Energy bounds for the spin-½ Heisenberg–XX chain with nickel-mean bonds

An infinite chain has spins Sₙ of length ½ (ħ = 1). A bond of type A adds 0.75 Sₙ·Sₙ₊₁ to H, and one of type B adds SˣₙSˣₙ₊₁ + SʸₙSʸₙ₊₁. The letters are those of the infinite word that A → ABBB, B → A generates. Bound the ground-state energy per site, e.

Bounds are rounded outwards (lower ones down, upper ones up). Gaps come from the printed bounds.

The word begins ABBBAAAABBBABBBABBBABBBA. The letter counts transform by [[1, 1], [3, 0]], with leading eigenvalue (1 + √13)/2, so A and B have frequencies (−1 + √13)/6 and (7 − √13)/6. Counting longer words in the substituted ones gives theirs likewise. Share each term equally among the windows of three spins that hold it. H is the sum of the windows' operators, so e is at least the mean of their lowest levels.

bonds | frequency | operator | lowest level
AA | (−5 + 2√13)/9 | 0.375 S₁·S₂ + 0.375 S₂·S₃ | −0.375
AB | (7 − √13)/18 | 0.375 S₁·S₂ + 0.5 (Sˣ₂Sˣ₃ + Sʸ₂Sʸ₃) | −(1 + 4√7)/32 ≈ −0.36197
BA | (7 − √13)/18 | 0.5 (Sˣ₁Sˣ₂ + Sʸ₁Sʸ₂) + 0.375 S₂·S₃ | −(1 + 4√7)/32 ≈ −0.36197
BB | (7 − √13)/9 | 0.5 (Sˣ₁Sˣ₂ + Sʸ₁Sʸ₂) + 0.5 (Sˣ₂Sˣ₃ + Sʸ₂Sʸ₃) | −√2/4 ≈ −0.35355

So e ≥ −0.3620.

On five spins equal shares give −0.3491. Shares may depend on the word, if they still add up along the chain. These optimized and rounded ones do better:

bonds | frequency | operator | lowest level
AAAA | (−5 + 2√13)/27 | 0.12 S₁·S₂ + 0.26 S₂·S₃ + 0.26 S₃·S₄ + 0.11 S₄·S₅ | −0.3507
AAAB | (−5 + 2√13)/27 | 0.12 S₁·S₂ + 0.24 S₂·S₃ + 0.26 S₃·S₄ + 0.2 (Sˣ₄Sˣ₅ + Sʸ₄Sʸ₅) | −0.3541
AABB | (−5 + 2√13)/27 | 0.14 S₁·S₂ + 0.3 S₂·S₃ + 0.46 (Sˣ₃Sˣ₄ + Sʸ₃Sʸ₄) + 0.24 (Sˣ₄Sˣ₅ + Sʸ₄Sʸ₅) | −0.4355
ABBB | (7 − √13)/18 | 0.08 S₁·S₂ + 0.22 (Sˣ₂Sˣ₃ + Sʸ₂Sʸ₃) + 0.26 (Sˣ₃Sˣ₄ + Sʸ₃Sʸ₄) + 0.12 (Sˣ₄Sˣ₅ + Sʸ₄Sʸ₅) | −0.2371
BAAA | (−5 + 2√13)/27 | 0.2 (Sˣ₁Sˣ₂ + Sʸ₁Sʸ₂) + 0.24 S₂·S₃ + 0.22 S₃·S₄ + 0.11 S₄·S₅ | −0.3307
BABB | (31 − 7√13)/54 | 0.22 (Sˣ₁Sˣ₂ + Sʸ₁Sʸ₂) + 0.3 S₂·S₃ + 0.44 (Sˣ₃Sˣ₄ + Sʸ₃Sʸ₄) + 0.24 (Sˣ₄Sˣ₅ + Sʸ₄Sʸ₅) | −0.4367
BBAA | (−5 + 2√13)/27 | 0.24 (Sˣ₁Sˣ₂ + Sʸ₁Sʸ₂) + 0.46 (Sˣ₂Sˣ₃ + Sʸ₂Sʸ₃) + 0.32 S₃·S₄ + 0.15 S₄·S₅ | −0.4496
BBAB | (31 − 7√13)/54 | 0.24 (Sˣ₁Sˣ₂ + Sʸ₁Sʸ₂) + 0.44 (Sˣ₂Sˣ₃ + Sʸ₂Sʸ₃) + 0.3 S₃·S₄ + 0.22 (Sˣ₄Sˣ₅ + Sʸ₄Sʸ₅) | −0.4367
BBBA | (7 − √13)/18 | 0.12 (Sˣ₁Sˣ₂ + Sʸ₁Sʸ₂) + 0.26 (Sˣ₂Sˣ₃ + Sʸ₂Sʸ₃) + 0.22 (Sˣ₃Sˣ₄ + Sʸ₃Sʸ₄) + 0.07 S₄·S₅ | −0.2320

So e ≥ −0.3390.

From above, cut the chain into blocks in symmetrized ground states, so that cut bonds average to zero. For example, open blocks have ground energies −0.563 for A, −0.500 for B, −1.212 for AAA, −1.158 for AAB, −1.160 for ABB, −1.110 for BAB and −1.118 for BBB. Optimized cuts give e ≤ −0.264 for blocks of up to 2 spins, −0.289 for 4, −0.299 for 6, −0.305 for 8, −0.308 for 10, −0.310 for 12 and −0.312 for 14. With up to six, the main blocks are ABBBA (26% of the spins), BBABB (17%) and BBBAA (9%). After 8 substitutions A and B become blocks of 1159 and 508 spins that tile the chain with the frequencies of A and B. On them, matrix-product states of bond dimension 16 have energies of at most −373.90 and −163.73, so the mean energy over the mean length gives e ≤ −0.322.

In the optimized lower bounds below, each window may pass to the next any operator on their common spins, which can beat the shares printed above. A gap is the distance to −0.322, as a fraction of |e| ≈ 0.322.

spins | words | equal shares | gap | optimized | gap | time
3 | 4 | −0.3620 | 12% | −0.362 | 12% | 0.1 s
4 | 7 | −0.38501 | 20% | −0.361 | 12% | 0.5 s
5 | 9 | −0.3491 | 8.4% | −0.339 | 5.3% | 1 s
6 | 10 | −0.359 | 11% | −0.338 | 5.0% | 3 s

Hence −0.338 ≤ e ≤ −0.322. The lower bound comes from the optimized windows of six spins in this table, by a separate certificate that is not printed.